Extinction rate of a population with infection, one-way infection, hopping and coalescence

Each site of an infinite chain is empty (0) or holds a particle (1). Strings of adjacent sites change as follows:
1 → 0 at rate 1
10 → 11 and 01 → 11 at rate 0.25 each
10 → 11 at rate 1.5
10 → 01 and 01 → 10 at rate 1 each
11 → 10 and 11 → 01 at rate 2 each
Bound the gap α above the empty state: the supremum of the rates at which the mean particle number decays exponentially from every finite start.

Bounds are rounded outwards (lower ones down, upper ones up). The percentage width comes from the printed bounds.

Let [w] count the occurrences of a pattern w, with * for any site, and let a prime denote the expected rate of change. Empty sites can be eliminated, as in [10] = [1] − [11]. Then
[1]′ = [1] − 6[11]
[11]′ = 2[1] − 10[11] + 4[1*1] − 6[111]
[1*1]′ = 4[11] − 6[1*1] − 6[111] + 4[1**1] − 2.25[1*11] − 3.75[11*1]
[111]′ = 2[11] + 2[1*1] − 17[111] + 2.75[1*11] + 1.25[11*1] − 6[1111]

Lower bounds. These equations need not close. It is enough to find a combination F, at least a multiple of the particle number, with F′ ≤ −γF in every finite configuration; then α ≥ γ.
- F = [1] has F′ = [1] − 6[11]. On the configurations 1, 11, 101, 111, 1001, 1011, 1101, 1111, −F′/F is −1.00, 2.00, −1.00, 3.00, −1.00, 1.00, 1.00, 3.50. In general −F′ + F = 6[11] ≥ 0, which does not show decay.
- F = 2[1] − [11] = [1] + [01] has F′ = −2[11] − 4[1*1] + 6[111]. On the configurations 1, 11, 101, 111, 1001, 1011, 1101, 1111, −F′/F is 0, 0.67, 1.00, 0.50, 0, 1.20, 1.20, 0.40. In general −F′ = 2[011] + 4[101] ≥ 0, which does not show decay.
- F = 100[1] − 66[11] − 25[1*1] + 29[111] = 38[1] + 33[01] + 25[001] + 4[010] has F′ = −32[1] + 18[11] − 56[1*1] + 53[111] − 100[1**1] + 136[1*11] + 130[11*1] − 174[1111]. On the configurations 1, 11, 101, 111, 1001, 1011, 1101, 1111, −F′/F is 0.32, 0.34, 0.69, 0.37, 0.82, 0.47, 0.50, 0.42. In general −F′ − 0.32F = 1.12[11] + 3.72[111] + 2[0011] + 30[0101] + 100[1001] + 34[1010] + 8[1111] ≥ 0, so α ≥ 0.32.

Upper bounds. Ending the process once its particles span more than 3 sites only speeds the decay. The shapes 1, 11, 101, 111 then have the generator G = [[−3,2,0,0], [6,−10,2,2], [2,2,−10,2], [0,6,5,−15]]. The vector f = (30, 28, 17, 18) has −Gf = (34, 30, 18, 17) ≤ 1.14f, so α ≤ 1.14. Widths 2, 4, 6, 9, 12 with f optimized give 1.58, 0.880, 0.655, 0.531, 0.489 (the last in 4 s).

An F with F′ ≥ −γF likewise gives α ≤ γ. Linear programs over the patterns up to each length, verified in integers, give:
length | α ≥ | α ≤ | seconds
1 | fails (≈ −1.0) | 5.00 | 0.2
2 | none | 2.00 | 0.2
3 | 0.327 | 1.12 | 0.2
4 | 0.415 | 0.796 | 0.2
5 | 0.445 | 0.654 | 0.3
6 | 0.455 | 0.584 | 0.5
8 | 0.460 | 0.517 | 5

So 0.460 ≤ α ≤ 0.489, a width of 5.9% of the upper bound. Of the lengths tried, 3 is the first to prove exponential extinction.